Bounds on ground-state correlations in the spinless t–V model on a chain with four-rings and four sites per cell at n = 3/8

Spinless fermions move on an infinite one-dimensional lattice with sites A, B, C and D in each cell. Each cell's bonds, with the far end's cell offset in brackets, are of three types:
  α: A–B, A–C
  β: B–D, C–D
  γ: C–D(1), D–B(1)
Coordination numbers are 2 for A, 3 for B and C, and 4 for D.

  H = Σ_bonds [−t T_ij + V n_i n_j],

with T_ij = c†_i c_j + h.c. and n_i = c†_i c_i. Here t = 1 and V = 1.5. There are n = 3/8 fermions per site, or 3/2 per cell, and e is the ground-state energy per site. What can be proved about ⟨n(A0) n(B0)⟩ and ⟨n(B0)⟩ and about other local means, in any ground state averaged over the translations and point symmetries of H? Sites are named by position, so B1 is site B of cell 1.

Bounds and proved ranges are rounded outwards (lower ends down, upper ends up). Percentages and ratios come from the printed numbers.

The state's expectation values (moments) have the given density, and obey four more kinds of constraint. Minimizing and maximizing a mean over all symmetric moments that do so is a semidefinite program, whose dual certifies the range.

Positivity: ⟨O†O⟩ ≥ 0 for every O on one bond, and for all linear combinations of the following. Operators are taken from windows: those of radius 0 to 4, counted in bonds, around the site A0 hold 1, 3, 6, 12 and 18 sites. The largest supplies c_i. That of radius 3 supplies n_i; c†_i c_j; c_i c_j; ñ_i c_j. Here a pair i, j is a bond; ñ_i = n_i − ½. Adjoints are included. Positivity is also imposed for all O on the sites A0 B0 C0 D0 B1 D1. These involve 744 moments and give e ≥ −0.5539.

Energy: a ground state lies below every trial state. Uncorrelated sites, filled at random, have energy 81/256. A Hartree–Fock state in a quadrupled cell (densities that differ by up to 0.38 on equivalent sites) gives e ≤ −0.4942. Matrix-product states of bond dimension 16, 40 and 100 give e ≤ −0.5151, −0.5170 and −0.5177. So the moments' energy is held below −0.5177.

Stationarity: ⟨[H, O]⟩ = 0 for every number-conserving O. A search among O of low degree gave 24 independent equations with no new moments, raising the bound to −0.5529. Of four simple examples, the three most violated without stationarity follow.
O = c†_i c_j − h.c., with i = B1, j = A1, gives after merging equivalent terms
  −2⟨n(A1)⟩ + 2⟨n(B1)⟩ − ⟨T(A1,D1)⟩ + ⟨T(B1,C1)⟩ − ⟨T(D0,A1)⟩ − 1.5⟨n(B1) T(A1,C1)⟩ + 1.5⟨n(D1) T(A1,B1)⟩ + 1.5⟨n(D0) T(A1,B1)⟩ = 0.
From the best trial state's unrounded means these terms are about −0.913, 0.739, −0.120, 0.185, −0.095, −0.213, 0.226 and 0.193, with sum 0.002. Without stationarity, the moments found at the lowest and highest ⟨n(A0) n(B0)⟩ make it 0.40 and −0.31.
O = c†_i c_j − h.c., with i = D1, j = C0, gives after merging equivalent terms
  −2⟨n(C0)⟩ + 2⟨n(D0)⟩ + ⟨T(A0,D1)⟩ − ⟨T(C0,B1)⟩ − ⟨T(C0,C1)⟩ + ⟨T(D0,D1)⟩ − ⟨T(C0,B2)⟩ − 1.5⟨n(A0) T(C0,D1)⟩ − 1.5⟨n(D0) T(C0,D1)⟩ + 1.5⟨n(B1) T(C0,D1)⟩ + 1.5⟨n(C1) T(C0,D1)⟩ + 1.5⟨n(C0) T(D1,B2)⟩ = 0.
From the best trial state's unrounded means these terms are about −0.739, 0.610, 0.095, −0.082, −0.005, 0.128, −0.178, −0.203, −0.135, 0.192, 0.188 and 0.133, with sum 0.004. Without stationarity, the moments found at the lowest and highest ⟨n(A0) n(B0)⟩ make it 0.32 and −0.34.
O = c†_i c_j − h.c., with i = D1, j = B1, gives after merging equivalent terms
  −2⟨n(B1)⟩ + 2⟨n(D1)⟩ + ⟨T(A1,D1)⟩ − ⟨T(B1,C1)⟩ − ⟨T(B1,B2)⟩ − ⟨T(C0,B1)⟩ + ⟨T(D0,D1)⟩ − 1.5⟨n(A1) T(B1,D1)⟩ + 1.5⟨n(B1) T(C1,D1)⟩ + 1.5⟨n(B2) T(B1,D1)⟩ + 1.5⟨n(C0) T(B1,D1)⟩ − 1.5⟨n(D0) T(B1,D1)⟩ = 0.
From the best trial state's unrounded means these terms are about −0.73874, 0.60996, 0.12039, −0.18521, −0.00477, −0.08212, 0.12813, −0.13761, 0.11058, 0.13676, 0.12359 and −0.07746, with sum 0.00350. Without stationarity, the moments found at the lowest and highest ⟨n(A0) n(B0)⟩ make it 0.30 and −0.21.

Stability: the state is a ground state of H − μN for some chemical potential μ, so ⟨O†[H − μN, O]⟩ ≥ 0. This is imposed for linear combinations of one-site operators from the window of radius 3. Since μ is unknown, they have to conserve N. For Hermitian O it is the sum rule ⟨[O, [H, O]]⟩ ≥ 0:
  O = n(A0) gives 2⟨T(A0,B0)⟩ ≥ 0.

The table has the proved ranges as constraints are added, and then as some are weakened again.
constraints | ⟨n(A0) n(B0)⟩ | ⟨n(B0)⟩ | seconds
single bonds and energy | 0.000 to 0.356 | 0.038 to 0.713 | <0.1
positivity and energy | 0.004 to 0.100 | 0.213 to 0.528 | 3
+ stationarity | 0.020 to 0.078 | 0.276 to 0.463 | 3
+ stability | 0.020 to 0.078 | 0.276 to 0.463 | 3
all four, with the mean-field ceiling −0.4942 | 0.015 to 0.097 | 0.242 to 0.499 | 3
no energy ceiling | 0.000 to 0.453 | 0.071 to 0.662 | 3
no energy ceiling and no stability | 0.000 to 0.453 | 0.071 to 0.662 | 3
For ⟨n(A0) n(B0)⟩, stationarity narrows the range by 40%. With no ceiling it is 7.8 times as wide. For ⟨n(B0)⟩, stationarity narrows the range by 41%. With no ceiling it is 3.2 times as wide.

With all constraints, the proved ranges are these, beside uncertified values.
mean | bonds apart | proved range | best trial state | mean field
⟨n(B0)⟩ | 0 | 0.276 to 0.463 | 0.369 | 0.371
⟨n(A0)⟩ | 0 | 0.320 to 0.590 | 0.456 | 0.467
⟨n(D0)⟩ | 0 | 0.213 to 0.453 | 0.305 | 0.292
⟨T(C0,D1)⟩ | 1 | 0.322 to 0.537 | 0.417 | 0.414
⟨T(B0,D0)⟩ | 1 | 0.193 to 0.355 | 0.279 | 0.277
⟨T(A0,B0)⟩ | 1 | 0.455 to 0.613 | 0.567 | 0.578
⟨T(A0,D0)⟩ | 2 | −0.079 to 0.254 | 0.120 | 0.115
⟨T(A0,D1)⟩ | 2 | −0.111 to 0.242 | 0.095 | 0.086
⟨T(C0,B2)⟩ | 2 | −0.136 to 0.367 | 0.178 | 0.162
⟨T(D0,D1)⟩ | 2 | −0.139 to 0.305 | 0.128 | 0.137
⟨n(A0) n(B0)⟩ | 1 | 0.020 to 0.078 | 0.050 | 0.065
⟨n(B0) n(D0)⟩ | 1 | 0.027 to 0.112 | 0.060 | 0.072
⟨n(C0) n(D1)⟩ | 1 | 0.012 to 0.083 | 0.041 | 0.050
⟨n(A0) n(D0)⟩ | 2 | 0.073 to 0.298 | 0.170 | 0.150
⟨n(D0) n(D1)⟩ | 2 | 0.006 to 0.282 | 0.102 | 0.080
⟨n(C0) n(B2)⟩ | 2 | 0.002 to 0.334 | 0.129 | 0.113

The ranges prove, for instance, ⟨T(A0,B0)⟩ > ⟨T(B0,D0)⟩. They exclude none of the mean-field values. The energy itself is known to 4.2% of the 0.8341 gained over the uncorrelated sites: −0.5529 ≤ e ≤ −0.5177.